Weighted cluster bounds for the attractive Hubbard model on the two-leg ladder with flux π at n = 1

Spin-½ electrons move on an infinite one-dimensional lattice with sites A and B in each cell. Each cell's bonds, with the far end's cell offset in brackets, are of two types:
  α: A–A(1), with t = 1; B–B(1), with t = −1
  β (rungs): A–B, with t = 1
Each site has three bonds.

  H = −Σ_bonds t T_ij + Σ_sites (U/2) q_i²,

with T_ij = Σ_σ (c†_iσ c_jσ + h.c.) and q_i = n_i − 1. Here U = −4. There is n = 1 electron per site, and e is the ground-state energy per site. How well do clusters of 2 to 8 sites, and stars, bound e from below?

Bounds are rounded outwards (lower ones down, upper ones up), and levels are rounded down unless marked “about”; a tiny safety margin can shift even round values. Unless stated otherwise, gaps and percentages come from the printed numbers.

Single bonds. Sharing each site's terms equally among its bonds writes H as a sum of two-site operators h.
  α, 2 per cell: h = −T_12 − (2/3)(q_1² + q_2²). Its covalent and even ionic singlets form [[0, −2], [−2, −4/3]]. With N = 0 to 4 electrons the lowest levels are −4/3, −5/3, −2/3 − (2/3)√10 ≥ −2.7749, −5/3 and −4/3.
  β, 1 per cell: the same h as α.
The minima add, so e ≥ [2 × (−2.7749) − 2.7749]/2 ≥ −4.1624.

Stars. Give each site its own terms and half of each of its bonds. Its neighbours then enter through a single orbital 2, with hopping ½√(Σt²).
  Σt² = 3 × 1², so h = −√0.75 T_12 − 2 q_1², with lowest levels −2, −1 − 0.5√7 ≥ −2.3229, −3, −1 − 0.5√7 ≥ −2.3229 and −2 for N = 0 to 4.
So e ≥ 2 × (−3.0000)/2 = −3.0000.

Upper bounds come from trial states. Uncorrelated sites, filled at random so as to minimize just the on-site terms, have energy −2. A BCS state (on-site pair amplitudes up to 0.29) gives e ≤ −2.7191. Matrix-product states of bond dimension 16, 40 and 100 give e ≤ −2.8633, −2.8797 and −2.8803. A gap is the distance from a lower bound to −2.8803, relative to the energy −2 + 2.8803 = 0.8803 gained over the uncorrelated sites.

Anderson's clusters. Averaging a ground state over the lattice's symmetries keeps its energy and gives equivalent terms equal means. All sites are equivalent. Symmetries may change signs of c, so within a type a hopping on a bond of opposite t counts with a minus sign. So if a cluster operator h has the same total coefficient, for each type of term, as one cell of H, then 2e = ⟨h⟩, which is at least the lowest level λ of h over all sectors of particle number and Sᶻ. Particle–hole symmetry makes a chemical potential unnecessary. A cluster's means refer to the lowest state of h, or to a mixture if there are several. The table gives the lower bound on e when each total is shared equally, and when the shares are optimized. Sites are named by position, so B1 is site B of cell 1.
row | sites | shape | bonds | largest sector | equal weights | optimized | gap | seconds
(a) | A0 B0 A1 | path | 1α 1β | 9 | −3.5918 | −3.4340 | 63% | <0.1
(b) | A0 B0 A1 B1 | 4-ring | 2α 2β | 36 | −3.4221 | −3.4221 | 62% | <0.1
(c) | A0 A1 B1 A2 | star | 2α 1β | 36 | −3.1701 | −3.0001 | 14% | <0.1
(d) | A0 B0 A1 B1 A2 | 4-ring, one dangling site | 3α 2β | 100 | −3.1651 | −2.9875 | 12% | 0.2
(e) | A0 B0 A1 B1 A2 B2 | two 4-rings | 4α 3β | 400 | −3.0968 | −2.9605 | 9.1% | 0.3
(f) | A0 B0 A1 B1 A2 B2 A3 | two 4-rings, one dangling site | 5α 3β | 1225 | −3.0451 | −2.9405 | 6.8% | 1
(g) | A0 B0 A1 B1 A2 B2 A3 B3 | three 4-rings | 6α 4β | 4900 | −3.0354 | −2.9295 | 5.6% | 9
Optimized, (c) with 4 sites beats every equal-weight row. At equal size, optimized (c) beats (b) despite having fewer bonds.

Number the sites as listed, from 1. Row (a) has bonds α 13, β 12. Its optimized weights round to
  h = −2 T_13 − T_12 − 2.95 q_1² + 0.05 q_2² − 1.1 q_3².
With 0, 1, 2, … electrons the lowest levels are about −4.00, −4.72, −6.868, −6.869, −6.868, −4.72, −4.00. The proved minimum gives e ≥ −6.8690/2 = −3.4345. A separate certificate, not shown, has less rounded coefficients, and its own minimum over all particle numbers gives −3.4340.

Row (d) has bonds α 13 24 35, β 12 34. Its optimized weights round to
  h = −1.02 T_13 + 0.05 T_24 − 0.93 T_35 − 0.05 T_12 − 0.95 T_34 − 0.43 q_1² + 0.05 q_2² − 3.31 q_3² − 0.35 q_4² + 0.04 q_5².
The levels are about −4.00, −4.54, −5.92, −5.980, −5.975, −5.980, −5.975, −5.980, −5.92, −4.54, −4.00. The proved minimum gives e ≥ −5.9805/2 ≥ −2.9903. A separate certificate with less rounded coefficients gives −2.9875.

Row (e) has bonds α 13 24 35 46, β 12 34 56. Its optimized weights round to
  h = −(T_13 + T_35)/2 + (T_24 + T_46)/2 − 0.02(T_12 + T_56)/2 − 0.98 T_34 − 0.17(q_1² + q_5²)/2 − 0.17(q_2² + q_6²)/2 − 1.83 q_3² − 1.83 q_4².
The levels are about −4.00, −4.33, −5.40, −5.59, −5.912, −5.878, −5.921, −5.878, −5.912, −5.59, −5.40, −4.33, −4.00. The proved minimum gives e ≥ −5.9210/2 = −2.9605.

Row (f) has bonds α 13 24 35 46 57, β 12 34 56. In its certificate, h is the sum over rows of the coefficient times the average of the operators.
operators | equal share | mean at equal shares (uncertified) | optimized coefficient, rounded
T_ij on α bonds, total −2:
  T_13 | 1/5 | 1.17 | −0.5
  −T_24 | 1/5 | 1.12 | −0.24
  T_35 | 1/5 | 0.93 | −0.75
  −T_46 | 1/5 | 1.07 | −0.26
  T_57 | 1/5 | 1.03 | −0.25
T_ij on β bonds, total −1:
  T_12 | 1/3 | 1.25 | 0
  T_34 | 1/3 | 0.97 | −0.74
  T_56 | 1/3 | 1.06 | −0.26
q_i², total −4:
  q_1² | 1/7 | 0.71 | −0.2
  q_2² | 1/7 | 0.71 | −0.02
  q_3² | 1/7 | 0.66 | −1.68
  q_4² | 1/7 | 0.66 | −0.94
  q_5² | 1/7 | 0.68 | −0.96
  q_6² | 1/7 | 0.74 | −0.18
  q_7² | 1/7 | 0.85 | −0.02
The levels are about −4.00, −4.20, −5.25, −5.39, −5.76, −5.79, −5.881, −5.858, −5.881, −5.79, −5.76, −5.39, −5.25, −4.20, −4.00. The proved minimum gives e ≥ −5.8811/2 ≥ −2.9406. A separate certificate with less rounded coefficients gives −2.9405. Equal weights let ⟨T_12⟩ exceed ⟨T_34⟩ by 0.28, and the optimum brings both to about 1.01.

Reweighting (f) gains 0.1046, or 63% of its gap at equal weights. By the unrounded bounds of separate runs, reweighting only q_i² gives 35% of that gain and only T_ij gives 16%.

The gap 0.0602 of (f) splits among the terms of H by the difference of their uncertified means (each T as on the first bond of its type):
term | coefficient per site | mean in the bound | in the best trial state | part of the gap
T_ij on α bonds | −1 | 1.0245 | 0.8872 | 0.137
T_ij on β bonds | −0.5 | 1.0103 | 1.1620 | −0.076
q_i² | −2 | 0.7054 | 0.7061 | −0.001

Result: −2.9295 ≤ e ≤ −2.8803, a gap of 5.6%. The lower bound comes from row (g), by a separate certificate that is not shown. The best mean-field energy found, −2.7191, is too high by 0.1612 to 0.2104.